The quantum defect of the 1s nf series around a charge 2 with an inner particle of mass 5 and charge −1

In atomic units and in the continuum, with a fixed centre, H = p₁²/10 + p₂²/2 − 2/r₁ − 2/r₂ + 1/r₁₂. Write its levels with L = 3 and odd parity as −10 + εₙ, for n = 4, 5, …, and bound εₙ.

Final and intermediate bounds are rounded outwards (lower ones down, upper ones up), with their coefficients rounded in the safe direction. Gaps come from the printed bounds.

1. Projection. Let P put particle 1 in e^(−10r), at −10. States orthogonal to P lie above −5/2 − 2 = −9/2 even without repulsion. As ⟨r₁²⟩ = 3/100 ≤ 0.174², Pr₁₂P ≤ √(r² + 0.174²)P, with r = r₂. By Cauchy–Schwarz 1/r₁₂ ≥ P(Pr₁₂P)⁻¹P, so the εₙ lie above the f levels of V = −2/r + 1/√(r² + 0.174²).

2. Tangents. With y = r/0.174, the repulsion is 0.174f(y)/r², where f = y²/√(1 + y²). Its slope y(y² + 2)/(1 + y²)^(3/2) rises until y = √2 and then stays above 1, so f lies above its tangents of slope at most 1, whose coefficients are rounded down here. Each gives a Coulomb potential with a 1/r² term, which is solved by lowering ℓ and n by some δ. The rows include the best of six tangents tried.
At y = 8/15, the line 0.836y − 0.196 gives V ≥ −1.164/r − 0.0342/r², δ = 3.5 − √(3.5² − 0.0684) ≤ 0.00979 and ε₄ ≥ −1.164²/(2·3.99021²) ≥ −0.042549.
At y = 3/4, the line 0.984y − 0.288 gives V ≥ −1.016/r − 0.0502/r², δ = 3.5 − √(3.5² − 0.1004) ≤ 0.0144 and ε₄ ≥ −1.016²/(2·3.9856²) ≥ −0.032492.
At y² = (√5 − 1)/2, the line y − 0.301 gives V ≥ −1/r − 0.0524/r², δ = 3.5 − √(3.5² − 0.1048) ≤ 0.0151 and ε₄ ≥ −1²/(2·3.9849²) ≥ −0.031488.

3. Trial states. The cloud of e^(−10r) has the potential 1/r − (10 + 1/r)e^(−20r) < 1/r. So outer orbitals of charge 1 give εₙ ≤ −1/(2n²), by min–max. In particular ε₄ ≤ −1/32 = −0.03125.

Result: −0.031488 ≤ ε₄ ≤ −0.03125. Relative to the fully screened binding energy, 1/32, the gaps are 36.2% (slope 0.836), 4.0% (slope 0.984) and 0.76% (slope 1). Higher up, with the best of these lines each time:
−0.02013 ≤ −1²/(2·4.9849²) ≤ ε₅ ≤ −1/50 = −0.02
−0.013960 ≤ −1²/(2·5.9849²) ≤ ε₆ ≤ −1/72 ≤ −0.013888
−0.007843 ≤ −1²/(2·7.9849²) ≤ ε₈ ≤ −1/128 ≤ −0.007812
−0.0012519 ≤ −1²/(2·19.9849²) ≤ ε₂₀ ≤ −1/800 = −0.00125
Every member's quantum defect lies between 0 and 0.0151.

Second case. With a fixed centre, H = p₁²/10 + p₂²/2 − 3/r₁ − 3/r₂ + 1/r₁₂. Write its levels with L = 3 and odd parity as −45/2 + εₙ, for n = 4, 5, …, and bound εₙ.

1. Projection. Let P put particle 1 in e^(−15r), at −45/2. States orthogonal to P lie above −45/8 − 9/2 = −81/8 even without repulsion. As ⟨r₁²⟩ = 1/75 ≤ 0.116², Pr₁₂P ≤ √(r² + 0.116²)P, with r = r₂. By Cauchy–Schwarz 1/r₁₂ ≥ P(Pr₁₂P)⁻¹P, so the εₙ lie above the f levels of V = −3/r + 1/√(r² + 0.116²).

2. Tangents. With y = r/0.116, the repulsion is 0.116f(y)/r², where f = y²/√(1 + y²).
At y = 8/15, the line 0.836y − 0.196 gives V ≥ −2.164/r − 0.0228/r², δ = 3.5 − √(3.5² − 0.0456) ≤ 0.00653 and ε₄ ≥ −2.164²/(2·3.99347²) ≥ −0.146820.
At y = 3/4, the line 0.984y − 0.288 gives V ≥ −2.016/r − 0.0335/r², δ = 3.5 − √(3.5² − 0.067) ≤ 0.00959 and ε₄ ≥ −2.016²/(2·3.99041²) ≥ −0.127620.
At y² = (√5 − 1)/2, the line y − 0.301 gives V ≥ −2/r − 0.0350/r², δ = 3.5 − √(3.5² − 0.07) ≤ 0.0101 and ε₄ ≥ −2²/(2·3.9899²) ≥ −0.125634.

3. Trial states. The cloud of e^(−15r) has the potential 1/r − (15 + 1/r)e^(−30r) < 1/r. So outer orbitals of charge 2 give εₙ ≤ −2/n², by min–max. In particular ε₄ ≤ −1/8 = −0.125.

Result: −0.125634 ≤ ε₄ ≤ −0.125. Relative to the fully screened binding energy, 1/8, the gaps are 17.5% (slope 0.836), 2.1% (slope 0.984) and 0.51% (slope 1). Higher up, with the best of these lines each time:
−0.08033 ≤ −2²/(2·4.9899²) ≤ ε₅ ≤ −2/25 = −0.08
−0.05575 ≤ −2²/(2·5.9899²) ≤ ε₆ ≤ −1/18 ≤ −0.05555
−0.031330 ≤ −2²/(2·7.9899²) ≤ ε₈ ≤ −1/32 = −0.03125
−0.0050051 ≤ −2²/(2·19.9899²) ≤ ε₂₀ ≤ −1/200 = −0.005
Every member's quantum defect lies between 0 and 0.0101.

Third case. With a fixed centre, H = p₁²/10 + p₂²/2 − 4/r₁ − 4/r₂ + 1/r₁₂. Write its levels with L = 3 and odd parity as −40 + εₙ, for n = 4, 5, …, and bound εₙ.

1. Projection. Let P put particle 1 in e^(−20r), at −40. States orthogonal to P lie above −10 − 8 = −18 even without repulsion. As ⟨r₁²⟩ = 3/400 ≤ 0.0867², Pr₁₂P ≤ √(r² + 0.0867²)P, with r = r₂. By Cauchy–Schwarz 1/r₁₂ ≥ P(Pr₁₂P)⁻¹P, so the εₙ lie above the f levels of V = −4/r + 1/√(r² + 0.0867²).

2. Tangents. With y = r/0.0867, the repulsion is 0.0867f(y)/r², where f = y²/√(1 + y²).
At y = 8/15, the line 0.836y − 0.196 gives V ≥ −3.164/r − 0.0170/r², δ = 3.5 − √(3.5² − 0.034) ≤ 0.00487 and ε₄ ≥ −3.164²/(2·3.99513²) ≥ −0.31361.
At y = 3/4, the line 0.984y − 0.288 gives V ≥ −3.016/r − 0.0250/r², δ = 3.5 − √(3.5² − 0.05) ≤ 0.00716 and ε₄ ≥ −3.016²/(2·3.99284²) ≥ −0.28528.
At y² = (√5 − 1)/2, the line y − 0.301 gives V ≥ −3/r − 0.0261/r², δ = 3.5 − √(3.5² − 0.0522) ≤ 0.00747 and ε₄ ≥ −3²/(2·3.99253²) ≥ −0.28231.

3. Trial states. The cloud of e^(−20r) has the potential 1/r − (20 + 1/r)e^(−40r) < 1/r. So outer orbitals of charge 3 give εₙ ≤ −9/(2n²), by min–max. In particular ε₄ ≤ −9/32 = −0.28125.

Result: −0.28231 ≤ ε₄ ≤ −0.28125. Relative to the fully screened binding energy, 9/32, the gaps are 11.5% (slope 0.836), 1.4% (slope 0.984) and 0.38% (slope 1). Higher up, with the best of these lines each time:
−0.18054 ≤ −3²/(2·4.99253²) ≤ ε₅ ≤ −9/50 = −0.18
−0.12532 ≤ −3²/(2·5.99253²) ≤ ε₆ ≤ −1/8 = −0.125
−0.07045 ≤ −3²/(2·7.99253²) ≤ ε₈ ≤ −9/128 ≤ −0.07031
−0.0112585 ≤ −3²/(2·19.99253²) ≤ ε₂₀ ≤ −9/800 = −0.01125
Every member's quantum defect lies between 0 and 0.00747.